The 5fσ level of an electron and the charges 5 and −2 at R = 15 bohr

An electron in ℝ³ has H = −½Δ − 5/r_A + 2/r_B in atomic units, with A and B fixed 15 apart. In ξ = (r_A+r_B)/15 and η = (r_B−r_A)/15, 5fσ has axial angular momentum m = 0, one node in ξ and 3 nodes in η. We enclose the 5fσ eigenvalue E.

Bounds are rounded outwards (lower ones down, upper ones up). Gaps and percentages come from the printed numbers, unless stated otherwise.

At R = 0 the level is the 5f state of charge 3, at −9/50. At large R, 5fσ becomes A's n = 5 parabolic state with n₁ = 1, n₂ = 3, at −1/2. The multipole series −1/2 + 2/R + 6/R² estimates −0.3400, without proof.

With E = −(2/225)p², 2r_Ar_B(H−E) splits into
X = −∂(ξ²−1)∂ + p²(ξ²−1) − 45ξ on ξ > 1 and Y = −∂(1−η²)∂ + p²(1−η²) − 105η on |η| < 1.
Let α be X's second eigenvalue, and β Y's fourth. Both grow with p, and they cancel at the p of 5fσ. So any p and λ with α ≥ λ ≥ −β prove E ≥ −(2/225)p², and the reverse inequalities prove the reverse.

For a lower bound take p = 7 and λ = −10, and put ν = 45/2p = 45/14 and x = 14(ξ−1). Expand in Laguerre functions, f = e^(−x/2) Σ cₖLₖ(x). X is the diagonal 28(k+1/2) − ν(ν−1) − 45, plus D†D with D = x d/dx + x/2 − 31/14. D†D is a sum of squares that link neighbouring k. Dropping the squares that reach k ≥ 3 can only lower X + 10. It leaves a diagonal tail ≥ 55.8 and this form, exact in the proof and rounded here:
−28.12c₀² − 0.1173c₁² + 27.88c₂² + (2.214c₀ + c₁)² + (1.214c₁ + 2c₂)².
Gaussian elimination, here and below on the exact form, gives the pivots −23.2 (c₀), 2.57 (c₁), 29.6 (c₂). Each negative one counts an eigenvalue under λ, and with one negative pivot, α ≥ −10.

On series Σ (2l+1)uₗPₗ(η) of Legendre polynomials, Y − 10 has the form Σ [(2l+1)(l²+l−115)uₗ² + 105(l+1)(uₗ−uₗ₊₁)² + 49(l+1)(l+2)(uₗ−uₗ₊₂)²/(2l+3)]. Dropping the squares that reach l ≥ 11 leaves a tail ≥ 17 and this symmetric 11×11 band matrix:
l | diagonal | to l+1 | to l+2 | pivot
0 | 22.67 | −105 | −32.67 | 22.7
1 | 34.8 | −210 | −58.8 | −452
2 | 96.67 | −315 | −84 | 339
3 | 181.7 | −420 | −108.9 | −22.7
4 | 307.6 | −525 | −133.6 | 10734
5 | 487.2 | −630 | −158.3 | 704
6 | 732.6 | −735 | −182.9 | 207
7 | 1056 | −840 | −207.5 | −2649
8 | 1469 | −945 | −232.1 | 2286
9 | 1728 | −1050 | – | 1450
10 | 1177 | – | – | 268
With 3 negative pivots, β ≥ 10 and E ≥ −(2/225)(7)² ≥ −0.44.

For an upper bound keep every square, but set the coefficients with k ≥ 3 or l ≥ 11 to zero, which can only raise α and β. At p = 6, λ = −15 and ν = 15/4, X + 15 gives
−28.31c₀² − 4.313c₁² + 19.69c₂² + (2.75c₀ + c₁)² + (1.75c₁ + 2c₂)² + (0.75c₂)²,
with pivots −20.8 (c₀), 0.114 (c₁), −82.8 (c₂), so α < −15. Y − 15 gives Σ [(2l+1)(l²+l−120)uₗ² + 105(l+1)(uₗ−uₗ₊₁)² + 36(l+1)(l+2)(uₗ−uₗ₊₂)²/(2l+3)]:
l | diagonal | to l+1 | to l+2 | pivot
0 | 9 | −105 | −24 | 9.00
1 | 4.2 | −210 | −43.2 | −1221
2 | 40.71 | −315 | −61.71 | 173
3 | 102.2 | −420 | −80 | −407
4 | 204.9 | −525 | −98.18 | 862
5 | 361.3 | −630 | −116.3 | 171
6 | 583.6 | −735 | −134.4 | −2120
7 | 883.8 | −840 | −152.5 | 1480
8 | 1274 | −945 | −170.5 | 888
9 | 1766 | −1050 | – | 570
10 | 2372 | – | – | −386
With 4 negative pivots, β < 15 and E < −0.32.

Keeping N Laguerre and L Legendre terms, and tuning p, gives these bounds on E. The spreads are the distances between the two bounds on α, and on β, at the true p.
N | L | α spread | β spread | lower | upper | gap/(−E) | time
0 | 0 | – | – | −4.71 | none | – | 6 ms
3 | 5 | 0.005 | 139 | −2.16 | −0.02 | 617% | 9 ms
3 | 7 | 0.005 | 87 | −1.40 | −0.14 | 363% | 9 ms
3 | 9 | 0.005 | 43 | −0.712 | −0.261 | 130% | 8 ms
3 | 11 | 0.005 | 9 | −0.392 | −0.326 | 19% | 8 ms
3 | 13 | 0.005 | 1 | −0.3541 | −0.3452 | 2.6% | 7 ms
3 | 15 | 0.005 | 0.04 | −0.34720 | −0.34689 | 0.089% | 10 ms
4 | 17 | 3×10⁻⁶ | 0.0005 | −0.3469426 | −0.3469390 | 0.0010% | 9 ms
4 | 19 | 3×10⁻⁶ | 3×10⁻⁶ | −0.346939490 | −0.346939447 | 1.2×10⁻⁵% | 10 ms
The first row, with no squares, solves 6p + 22.5/p − 506.25/p² = 138. With long cuts but one whole group of squares omitted, the bound is −1.50 without 105(1−η) (332% too low), −0.818 without p²(1−η²) (136% too low) and −0.371 without D†D (6.9% too low). The estimate −0.3400 was 2.0% too high.

Uncertified, the eigenfunctions of X and Y for 5fσ have ⟨ξ⟩ = 1.260, ⟨ξ²⟩ = 1.631, ⟨η⟩ = 0.575 and ⟨η²⟩ = 0.408. So ⟨1/r_A⟩ = (2/15)(1.260 + 0.575)/(1.631 − 0.408) = 0.200, ⟨1/r_B⟩ = (2/15)(1.260 − 0.575)/(1.631 − 0.408) = 0.0747. Their unrounded values give ⟨−½Δ⟩ = 0.505 and, by the virial theorem, dE/dR = −0.011.

Stretching the pair in 5fσ, cuts that reach a gap of 0.01% before rounding give:
R | p | N | L | E
8 | 2.7 | 4 | 13 | [−0.23287, −0.23284]
15 | 6.2 | 4 | 16 | [−0.34697, −0.34693]
25 | 11 | 3 | 20 | [−0.41123, −0.41119]
40 | 19 | 3 | 25 | [−0.44638, −0.44635]
60 | 29 | 3 | 30 | [−0.46504, −0.46501]
120 | 59 | 3 | 42 | [−0.48294, −0.48291]